Free energy of the hard-core lattice gas on the triakis triangular lattice

The infinite triakis triangular lattice has sites A, B and C in each cell (x,y). The bonds are A–B, A–B(−1,0), A–B(0,−1), B–B(1,0), B–B(0,1), B–B(1,−1), B–C, B–C(−1,0), B–C(0,−1) and their translates, where a bare letter means cell 0. Each site holds n = 0 or 1 particles. The Boltzmann weight has a factor (1 − nᵢnⱼ) for each bond and (1/2)^nᵢ for each site. Z sums these weights on a box of N sites with free boundaries. Bound p = lim (ln Z)/N, which is −βf per site.

Bounds are rounded outwards (lower ones down, upper ones up). Gaps and percentages come from the printed numbers.

Give the states 0, 1 independent probabilities (2/3, 1/3) on A and C; (1, 0) on B, which breaks no exclusion. By Gibbs–Bogoliubov, p is at least any state's entropy plus its mean log weight, here 0.42434 + (2/9) ln(1/2), so p ≥ 0.2703.

Order the sites by y, then x, then letter, and write the weight as a product of one factor W per site, which depends on that site and on a few earlier ones, its shield. Summing over the last site turns its W into a number R(shield), and so on backwards, so each site multiplies Z by between min R and max R. Moving a positive factor from some sites in one W to their translates in another leaves p unchanged, and can make R more even. Each site is numbered 0, and its shield 1, 2, … is the first k of its list, but always includes those before the semicolon, with which it interacts.
A: B(−1,0), B(0,−1); B(1,−1), C(−1,0), C(0,−1), B(2,−1), C(1,−1), B(3,−1), B(−2,0), C(2,−1), C(−2,0), B(4,−1)
B: A, C(−1,0), B(−1,0), B(1,−1), C(0,−1), B(0,−1); B(2,−1), C(1,−1), B(3,−1), B(−2,0), C(2,−1), C(−2,0)
C: B; B(2,−1), B(1,−1), C(1,−1), B(3,−1), B(−1,0), C(2,−1), C(−1,0), B(4,−1), B(−2,0), C(3,−1), C(−2,0)
States that break an exclusion within the shield cannot occur, and are left out.

With nothing moved, only the sites that interact with site 0 matter.
A: With the exclusion already obeyed on 1–2, W = (1 − n₀n₁)(1 − n₀n₂) · (1/2)^n₀, so R(00) = 1 + 1/2 = 3/2, R(01) = R(10) = 1.
B: With the exclusion already obeyed on 1–3, 2–3, 4–5, 1–6, 3–6, 4–6 and 5–6, W = (1 − n₀n₁)(1 − n₀n₂)(1 − n₀n₃)(1 − n₀n₄)(1 − n₀n₅)(1 − n₀n₆) · (1/2)^n₀, so R(000000) = 1 + 1/2 = 3/2, and otherwise R = 1.
C: W = (1 − n₀n₁) · (1/2)^n₀, so R(0) = 1 + 1/2 = 3/2, R(1) = 1.
Hence 1 × 1 × 1 ≤ e^(3p) ≤ 3/2 × 3/2 × 3/2, and 0.000 ≤ p ≤ 0.406.

At k = 1, move factors from 1 of A to 0 of B; 2 of A to 0 of B; 3 of B to 0 of B; 6 of B to 0 of B and 1 of C to 0 of B.
A: With the exclusion already obeyed on 1–2, W = (1 − n₀n₁)(1 − n₀n₂) · (1/2)^n₀ · (3/2)^(n₁ + n₂), and R = 1 + 1/2 = 3/2 always.
B: With the exclusion already obeyed on 1–3, 2–3, 4–5, 1–6, 3–6, 4–6 and 5–6, W = (1 − n₀n₁)(1 − n₀n₂)(1 − n₀n₃)(1 − n₀n₄)(1 − n₀n₅)(1 − n₀n₆) · (1/2)^n₀ · (2/3)^(3n₀) · (8/9)^(2n₀ − n₃ − n₆), so R(000000) = 1 + 0.117 = 1.117, R(000001) = R(001000) = R(001010) = R(001100) = R(010001) = 1.125, and otherwise R = 1.000.
C: W = (1 − n₀n₁) · (1/2)^n₀ · (3/2)^n₁, and R = 1 + 1/2 = 3/2 always.
Hence, rounding outwards, 3/2 × 1.000 × 3/2 ≤ e^(3p) ≤ 3/2 × 1.125 × 3/2, and 0.270 ≤ p ≤ 0.310.

Next, arbitrary moved factors are optimized for each side separately, the lower one by a local search. The upper bound is then the Markov entropy decomposition, which replaces the entropy per site by that of a site given its shield. Gaps are relative to Δ ≈ 0.283, the midpoint of the best bounds.
k | shield states | p ≥ | p ≤ | gap/Δ | time
1 | 22 | 0.272 | 0.297 | 8.8% | 0.2 s
2 | 24 | 0.272 | 0.297 | 8.8% | 0.2 s
3 | 27 | 0.273 | 0.297 | 8.5% | 0.2 s
4 | 32 | 0.2802 | 0.2892 | 3.2% | 0.2 s
6 | 55 | 0.28289 | 0.28356 | 0.24% | 0.2 s
8 | 124 | 0.283077 | 0.283139 | 0.022% | 0.3 s
10 | 350 | 0.283077 | 0.283137 | 0.021% | 0.7 s
12 | 757 | 0.2831169 | 0.2831191 | 0.00078% | 2 s

Adding C(−1,0) for A and C(1,−1) for C at k = 4 divides the gap by 2.7, while adding B(2,−1) for C at k = 2 doesn't change it to the digits shown. The Bethe approximation, 0.2845, lies 0.49% of Δ above the best upper bound. At k = 10, the upper bound is 0.406 with nothing moved, 0.2964 with one-site factors, 0.28473 with pairs, 0.283158 with triples and 0.283137 with four-site factors, as with all factors.

The local distribution that attains the k = 12 upper bound has, uncertified, ⟨nᵢ⟩ = 0.211, against 0.222 in the product state. With the weight (1/2)^(nᵢ) changed to w^(nᵢ), w = 100/201 gives p ≤ 0.2820690 and w = 201/400 gives p ≤ 0.2841728. As p is convex in ln w, with slope ⟨nᵢ⟩, chords to p ≥ 0.2831169 prove 0.2101 ≤ ⟨nᵢ⟩ ≤ 0.2118, averaged over sites. For the entropy s = p − ⟨nᵢ⟩ ln(1/2) that means 0.4287 ≤ s ≤ 0.4300, out of ln 2 = 0.693.